Bose–Hubbard model on the striped square lattice at filling 1

Each site of the infinite striped square lattice (rows of A sites alternate with rows of B sites) holds any number of bosons, n = b†b. An A site (1/2 of all) has 2 AA bonds and 2 AB bonds, and a B site has 2 AB bonds and 2 BB bonds.
H = −Σ_AA K_ij − 3 Σ_AB K_ij − ¼ Σ_BB K_ij + Σ u_i, with K_ij = b_i†b_j + h.c. and u = 8n(n − 1), to which B sites add 8n.
Bound e, the lowest energy per site at mean density ⟨n⟩ = 1.

Bounds and percentage ranges are rounded outwards (lower ends down, upper ends up), and the tail's coefficients down. Gaps and other percentages come from the printed numbers.

Anderson's bound writes H as a sum of overlapping cluster Hamiltonians h, each at least its lowest level. A chemical potential handles the density: replacing u by v = u − 6.1n shifts e by −6.1. Each h conserves N = Σ n, so small N can be diagonalized (levels at or near the minimum are rounded down, to certified floors). For the tail of large N, h is bounded by a sum of one-site floors, since ±K_ij ≤ n_i + n_j.
An AA bond has h = −K₁₂ + (1/8)(v₁ + v₂). On |1, 1⟩, |2, 0⟩ (symmetrized) it is [−1.525, −2; −2, 0.475]. For N = 0…4 the lowest levels are 0, −1.763, −2.7611, −2.752, −1.795. For whole n the floor is n² − 2.7625n ≥ 2n − 5.525 on each end, so h ≥ 2N − 11.05, which is at least −1.05 from N = 5 on.
An AB bond, from A to B, has h = −3K₁₂ + (3/8)v₁ + (6/13)v₂. On |0, 2⟩, |1, 1⟩, |2, 0⟩ it is [594/65, −3√2, 0; −3√2, −1.4105769, −3√2; 0, −3√2, 1.425]. For N = 0…3 the lowest levels are 0, −4.097, −5.3229, −3.419. For whole n the floor is 3n² − 8.2875n ≥ 5n − 14.575 on A and (48/13)n² − (378/65)n ≥ 5n − 463/65 on B, so h ≥ 5N − 21.699, which is at least −1.699 from N = 4 on.
A BB bond has h = −¼K₁₂ + (1/26)(v₁ + v₂). On |1, 1⟩, |2, 0⟩ (symmetrized) it is [19/130, −1/2; −1/2, 99/130]. For N = 0…2 the lowest levels are 0, −0.177, −0.133. For whole n the floor is (4/13)n² − (63/130)n ≥ 0.3n − 31/65 on each end, so h ≥ 0.3N − 62/65, which is at least −0.0539 from N = 3 on.
So e ≥ 6.1 + 1/2 × (−2.7611) − 5.3229 + 1/2 × (−0.177) ≥ −0.692.

For the star of bonds around an A site, let h be 0.79u − 6.24n at the centre, plus the mean of 0.09u − 0.63n − K over its 2 AA neighbours, plus the mean of 0.69u − 5.01n − 4.68K over its 2 AB neighbours. For N = 0…8 the lowest levels are 0, −7.687, −10.094, −11.164, −11.793, −12.1316, −12.109, −11.78, −11.121, and none is below −10.149 from there to N = 12. For whole n the floor is 6.32n² − 18.24n ≥ 2n − 15.2 on the centre, 0.36n² − 1.175n ≥ 2n − 6.94 on each of 2 tips and 2.76n² − 4.845n ≥ 2n − 4.085 on each of 2 tips, so h ≥ 2N − 37.25, which is at least −11.25 from N = 13 on.
For the star of bonds around a B site, let h be 0.29u − 2.43n at the centre, plus the mean of 0.12u − 0.66n − 1.32K over its 2 AB neighbours, plus the mean of 0.02u − 0.09n − 0.25K over its 2 BB neighbours. For N = 0…8 the lowest levels are 0, −1.171, −1.875, −2.226, −2.293, −2.2964, −2.229, −2.089, −1.883, and none is below −1.606 from there to N = 13. For whole n the floor is 2.32n² − 4n ≥ 0.6n − 2.28 on the centre, 0.48n² − 1.47n ≥ 0.6n − 2.22 on each of 2 tips and 0.08n² − 0.17n ≥ 0.6n − 1.85 on each of 2 tips, so h ≥ 0.6N − 10.42, which is at least −2.02 from N = 14 on.
The stars add up to H with u replaced by u − 7.53n, so e ≥ 7.53 + 1/2 × (−12.1316) + 1/2 × (−2.2964) ≥ 0.316.

Trial states bound e from above. The best Gutzwiller product of one-site states that was found has probabilities P(0), P(1), … ≈ 0.093, 0.601, 0.281, 0.024, 0.001, <0.001, … with |⟨b⟩| = 0.97 on A, and 0.336, 0.572, 0.089, 0.003, <0.001, … with |⟨b⟩| = 0.79 on B. From its unrounded amplitudes, on-site energy 6.713 and hopping −5.683 give e ≤ 1.030. Products of clusters of 2 sites, holding 1/2 of the AB bonds, give 0.908. Those of 4 sites, holding 3/4 of the AB bonds, give 0.828.

In the table, a cluster's bonds first have equal weights within a class, each with its share of its ends. Then each u, n and bond gets its own weight. The chemical potential is optimized for every entry. Sectors up to the listed N are certified one by one, on symmetric states, which hold the lowest level by Perron–Frobenius. Gaps from the reweighted bounds to 0.828 are relative to T = 5.74, the size of the hopping energy in the cluster product.
clusters | sites | N ≤ | states in the largest sector | e ≥ (equal) | e ≥ (reweighted) | gap | seconds
bonds | 2, 2, 2 | 24 | 25 | −0.689 | −0.645 | 26% | 0.4
4-rings | 4 | 10 | 146 | −0.076 | −0.076 | 16% | 0.09
stars | 5, 5 | 13 | 756 | 0.263 | 0.319 | 8.9% | 1
two 4-rings on one bond | 6, 6, 6 | 15 | 7872 | 0.268 | 0.390 | 7.6% | 6

Once averaged over the lattice's symmetries, a state has the same ⟨n⟩, ⟨u⟩ and ⟨K⟩ throughout each class, and reweighting exploits that. The optimum of the equally weighted two 4-rings on one bond has these uncertified averages (leaving out a cluster whose bonds' best weights are nearly 0, where any missing share lies):
part | averages | its best share of the class's u or K
α: 4 A sites of degree 2 | ⟨n⟩ = 1.14, ⟨u⟩ = 3.87 | 0.18
β: 2 B sites of degree 3 | ⟨n⟩ = 0.73, ⟨u⟩ = 6.96 | 0.37
2 AA bonds α–α | ⟨K⟩ = 1.64 | 0.10
4 AB bonds α–β | ⟨K⟩ = 1.53 | 0.27
1 BB bond β–β | ⟨K⟩ = 1.00 | 0.97
γ: 2 A sites of degree 3 | ⟨n⟩ = 1.27, ⟨u⟩ = 5.86 | 0.81
δ: 4 B sites of degree 2 | ⟨n⟩ = 0.86, ⟨u⟩ = 8.43 | 0.62
1 AA bond γ–γ | ⟨K⟩ = 1.65 | 0.89
4 AB bonds γ–δ | ⟨K⟩ = 1.76 | 0.72
2 BB bonds δ–δ | ⟨K⟩ = 1.11 | <0.01
After reweighting, ⟨u⟩ = 5.23 on A sites, ⟨u⟩ = 7.51 on B sites, ⟨K⟩ = 1.80 on AA bonds, ⟨K⟩ = 1.65 on AB bonds and ⟨K⟩ = 1.10 to 1.14 on BB bonds. Leaving the weights of n, of u or of the bonds unoptimized gives 0.312, 0.290 or 0.287. With all weights free, also making equivalent sites agree on every P(n) up to n = 4 gives 0.392. Thus 0.392 ≤ e ≤ 0.828, and the Gutzwiller bound is too high by 3.5% to 12% of T.

With the hopping scaled by s, using reweighted stars:
s | e ≥ | Gutzwiller e ≤ | its largest |⟨b⟩|
1/4 | 3.762 | 4.000 | 0
1/2 | 2.969 (limited by the tail) | 3.496 | 0.77
3/4 | 1.751 | 2.378 | 0.91
5/4 | −1.225 | −0.443 | 1.00
3/2 | −2.836 | −1.992 | 1.02
2 | −6.173 | −5.236 | 1.05
As e is concave in s, the true hopping energy at s = 1 is at least (−6.173 − 0.828)/1 = −7.001 and at most (0.828 − 2.969)/0.5 = −4.282.